Ground-state bootstrap of an anharmonic well in a magnetic field

A spinless particle of unit mass and charge moves in ℝ², with ħ = 1, in a uniform field B = 2 across the plane. H = ½(p − A)² + V, with A = ½B(−y, x) and
  V = −2(x² + y²) − 0.5(x² + y²)² + 0.25(x² + y²)³ + 0.5x².
Bound the ground energy E₀ on both sides.

Bounds, including those on V and trial energies, are rounded outwards (lower ones down, upper ones up). Widths, growth factors and percentages come from the printed numbers, and keep two significant digits.

Expanded,
  H = 0.5p_x² + 0.5p_y² − xp_y + yp_x + 0.25x⁶ + 0.75x⁴y² + 0.75x²y⁴ + 0.25y⁶ − 0.5x⁴ − x²y² − 0.5y⁴ − x² − 1.5y².
Means are averaged over the symmetries (x, y) → (−x, −y); y → −y with complex conjugation. The equations of motion are
  i[H, x] = p_x + y
  i[H, y] = p_y − x
  i[H, p_x] = p_y − 1.5x⁵ − 3x³y² − 1.5xy⁴ + 2x³ + 2xy² + 2x
  i[H, p_y] = −p_x − 1.5x⁴y − 3x²y³ − 1.5y⁵ + 2x²y + 2y³ + 3y
and stationarity gives
  O = xy: ⟨xp_y⟩ + ⟨yp_x⟩ − ⟨x²⟩ + ⟨y²⟩ = 0
  O = xp_x: ⟨p_x²⟩ + ⟨xp_y⟩ + ⟨yp_x⟩ − 1.5⟨x⁶⟩ − 3⟨x⁴y²⟩ − 1.5⟨x²y⁴⟩ + 2⟨x⁴⟩ + 2⟨x²y²⟩ + 2⟨x²⟩ = 0
  O = yp_y: ⟨p_y²⟩ − ⟨xp_y⟩ − ⟨yp_x⟩ − 1.5⟨x⁴y²⟩ − 3⟨x²y⁴⟩ − 1.5⟨y⁶⟩ + 2⟨x²y²⟩ + 2⟨y⁴⟩ + 3⟨y²⟩ = 0
No operator lowers the ground energy, so ⟨O†[H, O]⟩ ≥ 0:
  O = x − iy: −⟨xp_y⟩ + ⟨yp_x⟩ + ⟨x²⟩ + ⟨y²⟩ + 1 ≥ 0
  O = p_x + ip_y: −⟨p_x²⟩ − ⟨p_y²⟩ + 1.5⟨x⁵p_y⟩ − 1.5⟨x⁴yp_x⟩ + 3⟨x³y²p_y⟩ − 3⟨x²y³p_x⟩ + 1.5⟨xy⁴p_y⟩ − 1.5⟨y⁵p_x⟩ − 2⟨x³p_y⟩ + 2⟨x²yp_x⟩ − 2⟨xy²p_y⟩ + 2⟨y³p_x⟩ − 2⟨xp_y⟩ + 3⟨yp_x⟩ + 4.5⟨x⁴⟩ + 9⟨x²y²⟩ + 4.5⟨y⁴⟩ − 4⟨x²⟩ − 4⟨y²⟩ − 2.5 ≥ 0
  O = p_x − ip_y: ⟨p_x²⟩ + ⟨p_y²⟩ − 1.5⟨x⁵p_y⟩ + 1.5⟨x⁴yp_x⟩ − 3⟨x³y²p_y⟩ + 3⟨x²y³p_x⟩ − 1.5⟨xy⁴p_y⟩ + 1.5⟨y⁵p_x⟩ + 2⟨x³p_y⟩ − 2⟨x²yp_x⟩ + 2⟨xy²p_y⟩ − 2⟨y³p_x⟩ + 2⟨xp_y⟩ − 3⟨yp_x⟩ + 4.5⟨x⁴⟩ + 9⟨x²y²⟩ + 4.5⟨y⁴⟩ − 4⟨x²⟩ − 4⟨y²⟩ − 2.5 ≥ 0
  O = p_x − ix: −⟨p_x²⟩ + ⟨xp_y⟩ − ⟨yp_x⟩ − 1.5⟨x⁶⟩ − 3⟨x⁴y²⟩ − 1.5⟨x²y⁴⟩ + 5.75⟨x⁴⟩ + 6.5⟨x²y²⟩ + 0.75⟨y⁴⟩ − ⟨x²⟩ − ⟨y²⟩ − 0.5 ≥ 0
  O = p_y − iy: −⟨p_y²⟩ + ⟨xp_y⟩ − ⟨yp_x⟩ − 1.5⟨x⁴y²⟩ − 3⟨x²y⁴⟩ − 1.5⟨y⁶⟩ + 0.75⟨x⁴⟩ + 6.5⟨x²y²⟩ + 5.75⟨y⁴⟩ − ⟨x²⟩ − 1 ≥ 0
Products of x and p are Weyl-ordered.

The lowest Landau level and V ≥ −4.226, which a sum of squares proves, give E₀ ≥ −3.226. With mixed moments, H equals −1.94 + Σ v†Gv, where the positive pivots of G's Gaussian elimination show that it is a sum of squares:
  v = (y², x², 1), G = [0.2, 0.277, −0.517; 0.277, 0.388, −0.7195; −0.517, −0.7195, 1.375], pivots ≈ 0.20, 0.0044, 0.036
    v†Gv = 0.388x⁴ + 0.554x²y² + 0.2y⁴ − 1.439x² − 1.034y² + 1.375
  v = (p_y, ip_x, iy³, xy², x³, iy, x), G = [0.5, −0.226, −0.314, 0, 0, 0.213, −0.5; −0.226, 0.5, 0, 0.518, 0.307, 0.5, −0.352; −0.314, 0, 0.25, −0.185, −0.109, −0.35, 0.52; 0, 0.518, −0.185, 0.75, 0.375, 0.776, −0.777; 0, 0.307, −0.109, 0.375, 0.25, 0.459, −0.444; 0.213, 0.5, −0.35, 0.776, 0.459, 0.994, −1.08; −0.5, −0.352, 0.52, −0.777, −0.444, −1.08, 1.36], pivots ≈ 0.50, 0.40, 0.0022, 0.076, 0.0049, 0.0038, 0.0043
    v†Gv = 0.5p_x² + 0.5p_y² − xp_y + yp_x + 0.25x⁶ + 0.75x⁴y² + 0.75x²y⁴ + 0.25y⁶ − 0.888x⁴ − 1.554x²y² − 0.7y⁴ + 0.439x² − 0.466y² + 0.565
So E₀ ≥ −1.94.

By themselves, squares O†O with O above weight 3 add nothing, since their leading terms can't cancel. They count in the rows that impose both ⟨O†O⟩ ≥ 0 and ⟨O†[H, O]⟩ ≥ 0. The weights are 1 for x and y and 3 for each momentum. The table has the least and greatest ⟨H⟩ that the constraints allow, for all O up to a weight, from exactly checked semidefinite duals. The width between them is relative to E₀ − min V ≈ 2.86.

constraints | free moments | lower | upper | width | seconds
squares only | 17 | −1.82 | none | — | 0.02
both, weight 3 | 17 | −1.82 | 0.09 | 0.67 | 0.07
both, weight 4 | 30 | −1.462 | −0.53 | 0.33 | 0.1
both, weight 5 | 46 | −1.395 | −1.09 | 0.11 | 0.3
both, weight 6 | 63 | −1.382 | −1.26 | 0.043 | 1
both, weight 7 | 87 | −1.3769 | −1.348 | 0.010 | 3
both, weight 8 | 117 | −1.3748 | −1.350 | 0.0087 | 12
both, weight 9 | 147 | −1.36999107 | −1.36999085 | 7.7×10⁻⁸ | 55

A trial state with 46 oscillator states a mode gives E₀ ≤ −1.36999106. With constraints left out at weight 7, each bound's distance from the opposite end of the best interval, [−1.36999107, −1.36999106], grows by the factor in brackets:

restriction | lower | upper
momenta appear in no product | −1.48 (×16) | −0.47 (×41)
no product of two momenta | −1.383 (×1.9) | −1.270 (×4.5)
no O above weight 3 mixes variables | −1.442 (×10) | −0.71 (×30)
⟨O†[H, O]⟩ ≥ 0 only to weight 6, stationarity kept | −1.3793 (×1.3) | −1.337 (×1.5)
⟨O†O⟩ only to weight 6 | −1.381 (×1.6) | −1.326 (×2.0)

With ⟨H⟩ at most the trial state's energy, the constraints bound other means, beside uncertified values.

mean of | certified at weight 7 | an optimum with squares only
L = xp_y − yp_x | [1.27, 1.54] | 1.77
x² + y² | [1.879, 1.948] | 2.18
x² − y² | [−0.914, −0.869] | −1.30
(x² + y²)² | [4.34, 4.59] | 4.76

The trial states (x + iy)ᵐ exp(−(x² + y²)/4v) have energies
  m = 0: 0.25/v − 2.5v − 4v² + 12v³ ≤ −0.285 at v = 0.45
  m = 1: 0.5/v − 1 − 5v − 12v² + 48v³ ≤ −0.733 at v = 0.35
  m = 2: 0.75/v − 2 − 7.5v − 24v² + 120v³ ≤ −0.680 at v = 0.29
At B = 0, weight 7 and a trial state put the ground energy in [−1.709129, −1.709127], so the diamagnetic shift is in [0.33913593, 0.33913794]. Keeping the zero-field state adds B²⟨x² + y²⟩/8 ≈ 0.895, which is 160% above the shift's upper bound. In other fields, at weight 7:

B | E₀ | ⟨xp_y − yp_x⟩
1 | [−1.5399, −1.5373] | [0.29, 0.81]
3 | [−1.113, −1.091] | [2.24, 2.59]
4 | [−0.802, −0.787] | [3.29, 3.53]